Rydberg blockade on a 13-site patch of the kagome lattice, at detuning Δ = 2

13 atoms sit on a triangular grid of spacing 1 (dots are empty):
   1   .   .   .
 2   3   4   5
   .   6   .   7
 8   9  10  11
  12   .   .   .
13   .   .   .
A radius of 1.9 blockades 30 pairs. No such pair may be doubly excited. In units of half the Rabi frequency, H = −Σ σˣᵢ − Δk on the allowed configurations, where k counts excited atoms and Δ = 2. Bound the lowest energy E₀.

Bounds, including those on Hψ/ψ, ⟨k⟩ and the cliques' levels, are rounded outwards (lower ones down, upper ones up). Widths come from the printed bounds.

Keeping the blockade only inside the cliques {1,3,4}, {2}, {5,7,11}, {6,9,10}, {8,12,13} enlarges the space, which can only lower the energy. Each clique is then a superatom whose drive grows as √size, with lowest level −(2 + √(4 + 4×3))/2 = −3 and −(2 + √(4 + 4×1))/2 > −2.415, so E₀ ≥ −4×3 − 2.415 = −14.415.

Off-diagonal elements are ≤ 0, so E₀ ≥ min Hψ/ψ for any ψ > 0 (Barta). The N(k) configurations with k excitations leave at most F(k) atoms free to be excited. Take ψ = 1.11ᵏ. Then Hψ/ψ (last column) is lowest for an excited set that leaves the most free:
k | N | such a set | its free atoms | F | −k/1.11 − 2k − 1.11F ≥
0 | 1 | {} | {1…13} | 13 | −14.43
1 | 13 | {13} | {1…7,9,10,11} | 10 | −14.01
2 | 48 | {1,13} | {5,6,7,9,10,11} | 6 | −12.47
3 | 59 | {2,9,13} | {4,5,7,11} | 4 | −13.15
4 | 18 | {2,4,9,11} | {13} | 1 | −12.72
5 | 1 | {2,4,9,11,13} | {} | 0 | −14.51
So this ψ gives E₀ ≥ −14.51. From above, ψ = 4.5ᵏ weights the rows by N×20.25ᵏ, mostly k = 3 (7.1%), k = 4 (43.6%) and k = 5 (49.1%). The unrounded weights give ⟨k⟩ ≥ 4.4141, so E₀ ≤ −(2 + 2/4.5)⟨k⟩ ≤ −10.79.

Now let ψ be any function of k. Barta gives E₀ ≥ −13.11 if every ratio r(k) = ψ(k+1)/ψ(k) has F(k)r(k) ≤ 13.11 − 2k − k/r(k−1). Rounding each down:
  r(0) = 13.11/13 → 1.008
  r(1) = (13.11 − 2 − 1/1.008)/10 → 1.011
  r(2) = (13.11 − 4 − 2/1.011)/6 → 1.188
  r(3) = (13.11 − 6 − 3/1.188)/4 → 1.146
  r(4) = (13.11 − 8 − 4/1.146)/1 → 1.619
and finally 13.11 − 10 − 5/1.619 ≈ 0.022 ≥ 0. This is a tridiagonal eigenproblem with squared off-diagonals (k+1)F(k) = 13, 20, 18, 16, 5. Rayleigh's upper bound replaces F(k) by its mean (k+1)N(k+1)/N(k), giving 13, 2²×48/13 ≈ 14.8, 3²×59/48 ≈ 11.1, 4²×18/59 ≈ 4.88, 5²×1/18 ≈ 1.39.

Or each excited atom brings its own factor:
atoms | neighbours | factor | true occupation ≈
13 | 13: {8,12} | 1.48 | 0.84
1 | 1: {2,3,4} | 0.74 | 0.01
2 | 2: {1,3,6,8} | 1.48 | 0.84
5 | 5: {4,6,7,11} | 0.74 | 0.01
7 | 7: {4,5,10,11} | 0.74 | 0.005
11 | 11: {5,6,7,10} | 1.48 | 0.83
12 | 12: {8,9,10,13} | 0.74 | 0.003
3 | 3: {1,2,4,6,9} | 0.74 | 0.0003
8 | 8: {2,6,9,12,13} | 0.74 | 0.0002
9 | 9: {3,6,8,10,12} | 1.48 | 0.84
4 | 4: {1,3,5,6,7,10} | 1.48 | 0.82
10 | 10: {4,6,7,9,11,12} | 0.74 | 0.001
6 | 6: {2,3,4,5,8,9,10,11} | 0.74 | 0.0001
Of the 140 configurations, none is worse than the first of these three:
  {3,5,8,10} excited, none free: −8 − 4/0.74 ≥ −13.406
  {1,6,7,12} excited, none free: −8 − 4/0.74 ≥ −13.406
  {1,5,8,10} excited, none free: −8 − 4/0.74 ≥ −13.406
So E₀ ≥ −13.406, against −14.51 with one factor.

Barta's and Rayleigh's bounds, each optimized separately, with parameters counted after symmetry and widths relative to the 2.1113 that driving provably gains below −10:
  ψ(k), from the two tridiagonal eigenvalues (5 parameters): [−13.1047, −11.0338], 98.1%
  a factor per excited atom (13 parameters): [−13.3718, −12.1069], 60%
  × a function of k (17 parameters): [−12.5064, −12.1081], 19%
  × a factor per free atom (29 parameters, 0.3 s): [−12.1484, −12.1110], 1.8%
  × pair factors at distance 2 in the blockade graph (60 parameters, 0.3 s): [−12.1200, −12.1112], 0.42%
  eigenvector (all 140 configurations): [−12.1114, −12.1113]

Eigenvectors also give E₀ ≥ −11.0817 at Δ = 1.75 and −13.1777 at 2.25. By concavity in Δ, the ground state's ⟨k⟩ lies between 4(12.1113 − 11.0817) = 4.1184 and 4(13.1777 − 12.1113) = 4.2656. So a measurement finds the one maximum independent set with probability ≥ ⟨k⟩ − 4 ≥ 0.1184 (numerically 0.42).